Three-index conditions on a few orbitals: quintet Sc₂, (4e, 11o)

The bond length is set to 2.65 Å. H is the Coulomb Hamiltonian of 4 electrons in the 11 natural orbitals of a ⁵Au CASSCF/cc-pVDZ solution, with 19 inner orbitals (6 ag, 2 b₂g, 2 b₃g, 5 b₁u, 2 b₂u, 2 b₃u) kept full. This finite model is defined by its integrals in double precision, and its lower bounds say nothing about the continuum.

Orbitals (D2h labels; main atomic weights; outer means beyond the valence shells):
1 (b₁u): σ*; Sc 4s 96%
2 (b₂u), 3 (b₃u): π; Sc 3d 86%, non-valence 14%
4 (ag): σ; Sc 3d 97%
5 (b₁u): σ*; Sc 3d 97%
6 (b₂g), 7 (b₃g): π*; Sc 3d 95%
8 (ag): outer Sc pσ
9 (b₁u), 10 (au): δ*; Sc 3d 100%
11 (b₁g): δ; Sc 3d 100%

The determinant Φ with occupations |11110000000⟩ and unpaired spins up lies at −1519.3798 hartree. E is H's lowest quintet eigenvalue, in millihartree (mEh) from there, and −E will be called the correlation energy. On which orbitals must T1 and T2′ be imposed to mend the DQG lower bound?

Energy bounds are rounded outwards (lower ones down, upper ones up). The gaps and percentages that follow come from the printed numbers.

⟨H⟩ is linear in the one- and two-electron density matrices (the moments), so its minimum under conditions that every state obeys is a lower bound, here certified in interval arithmetic. The minimizing moments are called the optimum. With annihilators a, occupations n = a†a and their total N, ⟨B†B⟩ ≥ 0 for any linear combination B of monomials aa (D), a†a† (Q) or a†a (G). For aaa (T1) or a†aa (T2), the three-electron terms cancel in ⟨B†B + BB†⟩ ≥ 0. T2′ is ⟨B†B + CC†⟩ ≥ 0, where C is of type a†aa and B adds single annihilators to it. With S_z = S = 2, the sum rules are ⟨X(N↑ − 4)⟩ = ⟨XN↓⟩ = ⟨XS₊⟩ = 0 for X = 1 or a†a.

Full CI (42 ⁵Au functions) gives a state Ψ with the leading weights |11110000000⟩ 0.870, |11001100000⟩ 0.050, |10101010000⟩ 0.050, |10010110000⟩ 0.0094, |00001111000⟩ 0.0042, |01101001000⟩ 0.0039 and occupations 0.986, 0.929, 0.929, 0.886, 0.109, 0.070, 0.070, 0.015, 0.003, 0.003, 0.001. Ψ proves E ≤ −83.109 and is numerically exact, so a lower bound's gap to that is its own slack. DQG gives E ≥ −90.31 in 2.5 s, a gap of 7.201 mEh, or 8.7% of the correlation energy.

Restricted to k orbitals, T1 and T2′ are matrices with one row for each operator, or C(2k,3) + 2k C(2k,2) + 2k rows. The DQG optimum, with (uncertified) occupations 0.983, 0.906, 0.906, 0.870, 0.125, 0.090, 0.090, 0.016, 0.004, 0.005, 0.005, violates them by over 10⁻⁵ on 0 of the 55 pairs, 5 of the 165 triples and 37 of the 330 quadruples of orbitals. An eigenvalue is the least value of a condition's mean square over B with coefficients of norm 1. Each line below adds the conditions on one of the most violated sets to DQG, or on all sets of a size at once, as separate matrices.
orbitals | rows | lowest eigenvalue | E ≥ | DQG gap closed
{1,8,10} | 116 | −0.00080 | −90.30 | 0.1%
{1,6,8} | 116 | −0.00026 | −90.31 | 0%
{1,7,8} | 116 | −0.00026 | −90.31 | 0%
{1,5,8,10} | 288 | −0.00088 | −90.29 | 0.3%
{1,4,8,10} | 288 | −0.00087 | −90.30 | 0.1%
{1,2,8,10} | 288 | −0.00080 | −90.30 | 0.1%
{1,3,8,10} | 288 | −0.00080 | −90.30 | 0.1%
all pairs | 1760 | – | −90.31 | 0%

Now grow the best of those quadruples, 1, 5 [σ*], 8 [outer Sc pσ] and 10 [δ*], by adding each time the orbital that exposes the lowest eigenvalue. The DQG optimum violates T1 on the set. For B = a₁₀↑a₈↑a₁↑ (braces are anticommutators), {B†, B} = n₁↑n₈↑n₁₀↑ + (1−n₁↑)(1−n₈↑)(1−n₁₀↑) = 1 − n₁↑ − n₈↑ − n₁₀↑ + n₁↑n₈↑ + n₁↑n₁₀↑ + n₈↑n₁₀↑ has the mean 0.0001 in Ψ, but −0.0008 in that optimum. With 288 rows on {1,5,8,10} (3.5 s), E ≥ −90.29: 0.3% of the DQG gap is closed.

Adding orbital 2, 3, 4, 6, 7, 9 or 11 would expose an eigenvalue of −0.00007, −0.00007, −0.00002, −0.00043, −0.00043, about 0 or −0.00021, so 6 [π*] is next. The previous optimum violates T2′ on the enlarged set. For B = a†₆↑a₈↑a₁↑, {B†, B} = n₁↑(1−n₆↑)n₈↑ + (1−n₁↑)n₆↑(1−n₈↑) = n₆↑ − n₁↑n₆↑ + n₁↑n₈↑ − n₆↑n₈↑ has the mean 0.0001 in Ψ, but −0.0004 in that optimum. With 580 rows on {1,5,6,8,10} (3.8 s), E ≥ −90.29: 0.3% of the DQG gap is closed.

Adding orbital 2, 3, 4, 7, 9 or 11 would expose an eigenvalue of −0.00006, −0.00019, −0.00016, −0.00072, −0.00001 or −0.00021, so 7 [π*] is next. The previous optimum violates T2′ on the enlarged set. For B = a†₇↑a₈↑a₁↑, {B†, B} = n₁↑(1−n₇↑)n₈↑ + (1−n₁↑)n₇↑(1−n₈↑) = n₇↑ − n₁↑n₇↑ + n₁↑n₈↑ − n₇↑n₈↑ has the mean 0.0001 in Ψ, but −0.0006 in that optimum. With 1,024 rows on {1,5,6,7,8,10} (3.0 s), E ≥ −90.29: 0.3% of the DQG gap is closed.

Adding orbital 2, 3, 4, 9 or 11 would expose an eigenvalue of −0.00034, −0.00034, −0.00018, −0.00001 or −0.00020, so 2 [π] is next. The previous optimum violates T2′ on the enlarged set. Take B₁ = a†₁₀↑a₆↑a₂↑ and B₂ = a†₅↑a₇↑a₂↑.
rounded mean of | Ψ | optimum
{B₁†, B₁} = n₂↑n₆↑(1−n₁₀↑) + (1−n₂↑)(1−n₆↑)n₁₀↑ = n₁₀↑ + n₂↑n₆↑ − n₂↑n₁₀↑ − n₆↑n₁₀↑ | 0.0552 | 0.0672
{B₂†, B₂} = n₂↑(1−n₅↑)n₇↑ + (1−n₂↑)n₅↑(1−n₇↑) | 0.0014 | 0.0011
{B₁†, B₂} = [n₂↑ + (1−n₂↑)]a†₅↑a†₆↑a₁₀↑a₇↑ = a†₅↑a†₆↑a₁₀↑a₇↑ | 0.0071 | 0.0097
In the last column the cross term's size exceeds the Cauchy–Schwarz limit √(0.0672×0.0011) = 0.0086. For B = B₁ − 6B₂, ⟨B†B + BB†⟩ = 0.0672 + 36×0.0011 − 12×0.0097 = −0.0096, against 0.0204 in Ψ. With 1,652 rows on {1,2,5,6,7,8,10} (3.0 s), E ≥ −90.29: 0.3% of the DQG gap is closed.

Adding orbital 3, 4, 9 or 11 would expose an eigenvalue of −0.013, −0.010, −0.00007 or −0.00084, so 3 [π] is next. The previous optimum violates T1 on the enlarged set. Take B₁ = a₇↑a₆↑a₅↑ and B₂ = a₅↑a₃↑a₂↑.
rounded mean of | Ψ | optimum
{B₁†, B₁} = n₅↑n₆↑n₇↑ + (1−n₅↑)(1−n₆↑)(1−n₇↑) = 1 − n₅↑ − n₆↑ − n₇↑ + n₅↑n₆↑ + n₅↑n₇↑ + n₆↑n₇↑ | 0.875 | 0.854
{B₂†, B₂} = n₂↑n₃↑n₅↑ + (1−n₂↑)(1−n₃↑)(1−n₅↑) | 0.014 | 0.012
{B₁†, B₂} = [n₅↑ + (1−n₅↑)]a†₆↑a†₇↑a₃↑a₂↑ = a†₆↑a†₇↑a₃↑a₂↑ | 0.094 | 0.137
In the last column the cross term's size exceeds the Cauchy–Schwarz limit √(0.854×0.012) = 0.101. For B = B₁ − 5B₂, ⟨B†B + BB†⟩ = 0.854 + 25×0.012 − 10×0.137 = −0.216, against 0.285 in Ψ.
The previous optimum violates T2′ on the enlarged set. Take B₁ = a†₅↑a₃↑a₂↑ and B₂ = a†₅↑a₇↑a₆↑.
rounded mean of | Ψ | optimum
{B₁†, B₁} = n₂↑n₃↑(1−n₅↑) + (1−n₂↑)(1−n₃↑)n₅↑ = n₅↑ + n₂↑n₃↑ − n₂↑n₅↑ − n₃↑n₅↑ | 0.875 | 0.851
{B₂†, B₂} = (1−n₅↑)n₆↑n₇↑ + n₅↑(1−n₆↑)(1−n₇↑) | 0.014 | 0.010
{B₁†, B₂} = [(1−n₅↑) + n₅↑]a†₂↑a†₃↑a₇↑a₆↑ = a†₂↑a†₃↑a₇↑a₆↑ | 0.094 | 0.137
In the last column the cross term's size exceeds the Cauchy–Schwarz limit √(0.851×0.010) = 0.092. For B = B₁ − 5B₂, ⟨B†B + BB†⟩ = 0.851 + 25×0.010 − 10×0.137 = −0.269, against 0.285 in Ψ. With 2,496 rows on {1,2,3,5,6,7,8,10} (3.7 s), E ≥ −89.52: 11% of the DQG gap is closed.

Adding orbital 4, 9 or 11 would expose an eigenvalue of −0.019, −0.0042 or −0.014, so 4 [σ] is next. With 3,588 rows on {1,2,3,4,5,6,7,8,10} (5.2 s), E ≥ −87.67: 37% of the DQG gap is closed.

Adding orbital 9 or 11 would expose an eigenvalue of −0.0031 or −0.013, so 11 [δ] is next. With 4,960 rows on {1,2,3,4,5,6,7,8,10,11} (7.4 s), E ≥ −84.474: 81% of the DQG gap is closed.

Orbital 9 [δ*] comes last. With 6,644 rows on {1,2,3,4,5,6,7,8,9,10,11} (13 s), E ≥ −84.140: 86% of the DQG gap is closed, and 1.031 mEh (1.2% of the correlation energy) is left.

So 10 of the 11 orbitals, with 75% of the rows, bring 95% of what all 11 gain.